Do 3sσ and 4fσ cross in LiH³⁺?

An electron in ℝ³ has H = −½Δ − 3/r_A − 1/r_B in atomic units, with A and B fixed R apart. In ξ = (r_A+r_B)/R and η = (r_B−r_A)/R, the level 3sσ has axial angular momentum m = 0, 2 nodes in ξ and no node in η, and 4fσ has m = 0, no node in ξ and 3 nodes in η (the names are those of the united atom). Are their energies E(R) ever equal?

Bounds are rounded outwards (lower ones down, upper ones up). The column "apart by at least" and the percentage come from the printed bounds.

3sσ starts from charge 4's 3s as −8/9 + (32/27)R². At large R, 3sσ becomes A's n = 3 parabolic state with n₁ = 2, n₂ = 0, at −1/2. There it is about −1/2 − 1/R + 3/R².
4fσ starts from charge 4's 4f as −1/2 − 0.004762R². 1sσ, 2pσ, 3dσ and 4fσ never cross, so at large R they end at −9/2 (n = 1 on A), −9/8 (n = 2 on A), −1/2 (n = 1 on B) and −1/2 (n = 3 on A) (in a tie B's state is lower, as it feels the larger neighbour), 4fσ with parabolic numbers n₁ = 0, n₂ = 2. There it is about −1/2 − 1/R − 3/R².
These series put 3sσ lower at small R and 4fσ lower at large R.

With E = −2p²/R², 2r_Ar_B(H−E) is the sum of X = −∂(ξ²−1)∂ + p²(ξ²−1) − 4Rξ on ξ > 1 and Y = −∂(1−η²)∂ + p²(1−η²) − 2Rη on |η| < 1. 3sσ pairs X's third eigenvalue α with Y's lowest β, and 4fσ the lowest with the fourth. As α + β grows with p and vanishes at the level, a level is above a trial energy exactly when its α + β > 0 there. On Laguerre and Legendre series, X and Y are diagonal plus a sum of squares. Dropping the squares beyond a cut gives exact floors under α and β, and zeroing the coefficients beyond it gives ceilings.
At R = 3 and p = 1.7, 3sσ has α ≤ 1.3 and β ≤ −1.9, so α + β ≤ −0.6; 4fσ has α ≥ −12.6 and β ≥ 13.8, so α + β ≥ 1.2. So 3sσ < −2(1.7/3)² < 4fσ.
At R = 5 and p = 2.85, 3sσ has α ≥ 4.5 and β ≥ −3.6, so α + β ≥ 0.9; 4fσ has α ≤ −17.5 and β ≤ 17.1, so α + β ≤ −0.4. So 4fσ < −2(2.85/5)² < 3sσ.
Hence they cross between 3 and 5. At 5, cuts at N Laguerre and L Legendre terms give:
N | L | 4fσ | 3sσ | apart by at least | time
4 | 5 | [−0.779, −0.637] | [−0.630, −0.624] | 0.007 | 9 ms
4 | 7 | [−0.694, −0.681] | [−0.626, −0.625] | 0.055 | 10 ms

Bisecting [3, 5], with cuts that enclose each level to 1/30 of their difference before rounding:
R | 3sσ | 4fσ | lower | N, L (each the larger of the two levels')
4 | [−0.644, −0.643] | [−0.629, −0.628] | 3sσ | 4, 8
4.5 | [−0.634, −0.633] | [−0.660, −0.659] | 4fσ | 4, 8
4.2 | [−0.6393, −0.6392] | [−0.6413, −0.6412] | 4fσ | 5, 9
4.1 | [−0.6414, −0.6412] | [−0.6349, −0.6347] | 3sσ | 4, 9
4.15 | [−0.6403, −0.6402] | [−0.6381, −0.6380] | 3sσ | 5, 9
4.18 | [−0.63969, −0.63968] | [−0.63999, −0.63998] | 4fσ | 5, 10
4.16 | [−0.6401, −0.6400] | [−0.6388, −0.6387] | 3sσ | 5, 9
4.17 | [−0.63990, −0.63988] | [−0.63936, −0.63934] | 3sσ | 5, 9
A crossing lies in [4.17, 4.18], a range of 0.24%. The product RE falls as R grows, by the virial theorem, so the energy there is between 4.18×(−0.63969)/4.17 ≥ −0.6413 and 4.17×(−0.63988)/4.18 ≤ −0.6383, using long cuts for 3sσ's floor at 4.18 and its ceiling at 4.17.

There, uncertified, 3sσ has kinetic energy 0.556, ⟨ξ⟩ = 1.94 and ⟨η⟩ = 0.82 in its eigenfunctions of X and Y, and 4fσ has 0.907, 1.42 and −0.15, so the slopes differ by 0.351/4.17 ≈ 0.084. Both have m = 0, yet the non-crossing rule fails, because α is a further conserved quantity: about 2.93 for 3sσ and −15.5 for 4fσ.

Since RE falls, on a stretch [x, y] the difference 3sσ − 4fσ is at least (y × 3sσ's floor at y − x × 4fσ's ceiling at x)/y:
on [8.9, 10], (8.9×0.665 − 10×0.577)/10 ≥ 0.0148;
on [7.7, 8.9], (7.7×0.69 − 8.9×0.584)/8.9 ≥ 0.0129;
on [6.7, 7.7], (6.7×0.703 − 7.7×0.594)/7.7 ≥ 0.0177;
on [5.88, 6.7], (5.88×0.7 − 6.7×0.61)/6.7 ≥ 0.00432;
on [5.33, 5.88], (5.33×0.693 − 5.88×0.613)/5.88 ≥ 0.0151;
on [5, 5.33], (5×0.682 − 5.33×0.621)/5.33 ≥ 0.0187.
That excludes a crossing from 5 to 10.